Certified correlations of the spin-½ Heisenberg trimerized chain

Each cell n ∈ ℤ has spins aₙ, bₙ and cₙ of length ½ (ħ = 1), and

H = Σₙ [aₙ·bₙ + bₙ·cₙ + 2 cₙ·aₙ₊₁].

Bound the mean of O = cₙ·aₙ₊₁, averaged over n, in every ground state, and then other correlations.

Bounds, including those on probabilities, are rounded outwards (lower ones down, upper ones up). Widths and probabilities come from the printed bounds.

The spectrum of O runs from −0.75 to 0.25. A matrix-product state of bond dimension χ = 48 has energy at most U = −1.8545 per cell. A ground state of H is a trial state for H + tΣₙO, so if that operator's energy is at least L(t), then t⟨O⟩ ≥ L(t) − U.

For t = 2, that operator is the sum of the translates of

K = a₂·b₂ + b₁·c₁ + 4 c₁·a₂.

For total spin 0, with b₁ + c₁ of length 0 or 1, the matrix is [[−3/2, √3], [√3, −3/2]]. The sectors of K begin at −(3 + 2√3)/2 ≈ −3.2321 for total spin 0, −3.062 for 1 and 1.5 for 2. So ⟨O⟩ ≥ (−3.233 + 1.8545)/2 ≥ −0.690.

For t = −1, take

K = 0.5 a₁·b₁ + 0.5 a₂·b₂ + b₁·c₁ + c₁·a₂.

The sectors of K begin at −(2 + √13)/4 ≈ −1.4014 for total spin ½, −0.862 for 3/2 and 0.75 for 5/2. So ⟨O⟩ ≤ (−1.402 + 1.8545)/(−1) ≤ −0.452.

Averaged over translations, any state's density matrix on the consecutive sites a₁, b₁, c₁, a₂, b₂, c₂, a₃, b₃, c₃, a₄, b₄ (written a₁…b₄) has equal marginals on its first and last eight spins. Minimizing the energy over all such matrices, at round values of t picked with hindsight from the optimization below, gives:

t | L(t) | ⟨O⟩
−1 | −1.347 | ≤ −0.507
−0.5 | −1.592 | ≤ −0.525
−0.2 | −1.7558 | ≤ −0.493
0.2 | −1.9908 | ≥ −0.682
0.5 | −2.177 | ≥ −0.645
1 | −2.502 | ≥ −0.648

With t optimized for each side, and shown rounded, the interval closes as follows. Each row rests on separate certificates, which are not printed. Widths are fractions of the operator's spectral range.

best cluster tried of each length, by L(0) | L(0) | best t (lower, upper) | ⟨O⟩ | width | time
b₁…b₂ | −2.00001 | 2.16, −1.06 | −0.689 to −0.238 | 45% | 0.1 s
a₁…b₂ | −1.928 | 1.725, −1.1 | −0.683 to −0.453 | 23% | 0.04 s
a₁…c₂ | −1.928 | 1.725, −1.1 | −0.683 to −0.453 | 23% | 0.05 s
b₁…b₃ | −1.884 | 0.863, −0.65 | −0.651 to −0.493 | 16% | 0.06 s
a₁…b₃ | −1.882 | 0.82, −0.615 | −0.650 to −0.495 | 16% | 0.1 s
b₁…a₄ | −1.876 | 0.74, −0.56 | −0.647 to −0.513 | 13% | 0.2 s
a₁…a₄ | −1.875 | 0.71, −0.546 | −0.646 to −0.515 | 13% | 0.5 s
a₁…b₄ | −1.872 | 0.65, −0.51 | −0.644 to −0.525 | 12% | 2 s

Without any U, a₁…b₄ allows −0.75 to 0.25; with U = −0.99999 (χ = 1), −0.75 to 0.001; with U = −1.807 (χ = 2), −0.688 to −0.460; with U = −1.8484 (χ = 4), −0.652 to −0.514.

The same method bounds other means. The last two columns, from the density matrix that gives L(0) and from the trial state, are uncertified.

operator | spectral range | proved on a₁…b₄ | width | at L(0) | trial state
aₙ·bₙ | 1 | −0.420 to −0.271 | 15% | −0.348 | −0.335
cₙ·aₙ₊₁ | 1 | −0.644 to −0.525 | 12% | −0.588 | −0.592
aₙ·cₙ | 1 | 0.053 to 0.159 | 11% | 0.110 | 0.102
bₙ·aₙ₊₁ | 1 | 0.161 to 0.229 | 6.8% | 0.200 | 0.194
aₙ·aₙ₊₁ | 1 | −0.166 to −0.035 | 13% | −0.099 | −0.090
bₙ·bₙ₊₁ | 1 | −0.374 to −0.227 | 15% | −0.305 | −0.273
aₙ·bₙ₊₁ | 1 | 0.068 to 0.167 | 9.9% | 0.123 | 0.103
cₙ·aₙ₊₂ | 1 | 0.030 to 0.131 | 10% | 0.083 | 0.074
aₙ·cₙ₊₁ | 1 | −0.147 to 0.004 | 15% | −0.070 | −0.046

These averages over n have consequences. The spins aₙ and bₙ are entangled for at least some n, as −0.271 < −0.25, the limit for separable states, and form a singlet with mean probability 52.1 to 67.0%. The spins cₙ and aₙ₊₁ are entangled for at least some n, as −0.525 < −0.25, and form a singlet with mean probability 77.5 to 89.4%. The sign of ⟨aₙ·cₙ₊₁⟩ stays open.